7 + 4 + 2 unequal charges on the sphere S² with the logarithmic repulsion −ln r

13 classical particles lie on the unit sphere in ℝ³: 7 of kind A with charge q = 1, 4 of kind B with charge q = 3 and 2 of kind C with charge q = 4. A pair at chord distance r has the energy qq′ times −ln r. Enclose the lowest total energy E₀.

Bounds are rounded outwards (lower ones down, upper ones up). Unless stated otherwise, gaps come from the printed bounds.

With t = x·y = 1 − r²/2, two unit charges have f(t) = −½ ln(2 − 2t). The zonal polynomials of S² are P₁ = t, P₂ = (3t² − 1)/2, P₃ = (5t³ − 3t)/2, P₄ = (35t⁴ − 30t² + 3)/8, … By the addition theorem, Σ_ij z_i z_j P_k(t_ij) ≥ 0 for any weights z.

First take z = q. Then any h = Σ c_k P_k ≤ f with c₁, c₂, … ≥ 0 gives E₀ ≥ [729c₀ − 75h(1)]/2, as Σq = 27 and Σq² = 75. That is the Delsarte–Yudin problem for M = 243/25 ≈ 9.72 equal particles. If their low multipoles vanished, a particle's partners would have Σ t^j = M⟨t^j⟩ − 1, with the uniform average ⟨t^j⟩, that is −1, 2.24, −1, 0.944, −1, … The best h of degree m touches f at the nodes t of their Gauss or Radau rule, with weights w, and proves 37.5 Σ w f. The table uses the unrounded t and w.
m | t (w) | f(t) | lower bound
1 | −0.115 (8.72) | −0.4009 | −131.1
2 | −1 (2.07), 0.161 (6.65) | −0.6931, −0.2590 | −118.38
3 | −0.672 (3.83), 0.323 (4.89) | −0.6036, −0.1519 | −114.60
4 | −1 (0.45), −0.586 (3.63), 0.341 (4.64) | −0.6931, −0.5773, −0.1380 | −114.36

A single h touches f at the same t for all pairs, whatever their charges. Instead give pairs of the kinds a and b their own h_ab = c_ab + Σ G_k[a, b] P_k ≤ f. If the matrices G_k are positive semidefinite, each multipole term T_k = ½ Σ_ij q_i q_j G_k[a_i, a_j] P_k(t_ij) is nonnegative, and E is a constant plus Σ_pairs qq′(f − h_ab) + Σ T_k. A certificate of degree 3, checked in interval arithmetic, is
h_AA = −0.24566 + 0.6517 P₁ + 0.2606 P₂ + 0.1232 P₃
h_AB = −0.24852 + 0.6132 P₁ + 0.2174 P₂ + 0.0726 P₃
h_AC = −0.25364 + 0.5936 P₁ + 0.1953 P₂ + 0.0564 P₃
h_BB = −0.25891 + 0.5772 P₁ + 0.1815 P₂ + 0.0431 P₃
h_BC = −0.2659 + 0.5586 P₁ + 0.163 P₂ + 0.0334 P₃
h_CC = −0.27335 + 0.5407 P₁ + 0.1465 P₂ + 0.026 P₃
The G_k pass an exact positivity test, with determinants 0, 3.5×10⁻⁹, 3.7×10⁻⁹. The constant is qq′c_ab for each pair, less ½q² Σ_k G_k[a, a] for each particle:
E₀ ≥ 21 × (−0.24566) + 84 × (−0.24852) + 56 × (−0.25364) + 54 × (−0.25891) + 96 × (−0.2659) + 16 × (−0.27335) − 3.5 × 1.0355 − 18 × 0.8018 − 16 × 0.7132 = −113.58737.

Semidefinite programs give the best certificates. The middle columns are the dual optimum's nearest shell with at least 0.05 partners, as t (partners), and are uncertified.
degree | A around A | A around B | A around C | B around B | B around C | C around C | lower bound | seconds
1 | 0.033 (6) | −0.048 (7) | −0.094 (7) | −0.135 (3) | −0.185 (4) | −0.236 (1) | −130.8 | 0.1
2 | 0.375 (5.2) | 0.257 (5.46) | 0.188 (4.34) | 0.122 (2.16) | 0.044 (3.27) | −0.04 (1) | −117.79 | 0.2
3 | 0.614 (4.43) | 0.448 (2.76) | 0.338 (3.92) | 0.261 (2.38) | 0.144 (2.29) | 0.026 (0.94) | −113.58 | 0.2
4 | 0.71 (2.89) | 0.491 (2.94) | 0.362 (3.84) | 0.261 (2.14) | 0.14 (2.25) | 0.014 (1) | −112.921 | 0.3
6 | 0.749 (1.64) | 0.516 (3.34) | 0.428 (3.57) | 0.247 (1.52) | 0.149 (2.68) | 0.047 (0.3) | −112.612 | 0.5
10 | 0.746 (1.64) | 0.53 (3.05) | 0.436 (3.56) | 0.272 (1.69) | 0.164 (2.12) | 0.052 (0.6) | −112.5371 | 0.8
18 | 0.746 (1.61) | 0.53 (3.07) | 0.436 (3.58) | 0.272 (1.7) | 0.164 (2.06) | 0.053 (0.65) | −112.5370 | 1.7

The best of 800 numerical descents (point group Cs) has its nearest pairs in these ranges (up to four in a row).
pairs | t (partners) | energy of all such pairs
A around A | 0.78 to 0.76 (1.43), 0.61 (0.29), 0.48 (0.29), 0.27 (0.57) | −4.5039
A around B | 0.57 to 0.45 (3.25), −0.09 (0.5), −0.17 to −0.18 (0.75), −0.59 (0.75) | −23.7930
A around C | 0.45 to 0.39 (3), −0.22 (1), −0.29 (1), −0.66 (2) | −18.9336
B around B | 0.31 to 0.27 (1.5), −0.34 to −0.4 (1.5) | −18.6628
B around C | 0.2 (2), −0.6 (1), −0.93 (1) | −41.5306
C around C | 0.06 (1) | −5.0632
So −112.5370 ≤ E₀ ≤ −112.4871. Relative to the correlation energy (the 49.33 saved over random positions), the gap is 3.8% with a single h of degree 4, and with matrices 37% at degree 1, 11% at 2, 2.2% at 3, 0.88% at 4, 0.25% at 6, 0.10% at 10 and 0.10% at 18.

From unrounded values, the last gap comes from T₇ (23%), f − h on AA pairs (13%), f − h on AB pairs (13%), T₃ (9%) and other terms, each no larger (42% in all). In the degree-18 certificate, the top eigenvectors of G₁, G₂, …, times the charges, weight a C 3.54, 2.69, 1.59, 0.4, −0.66, −1.37 times as much as an A, against the charge ratio 4.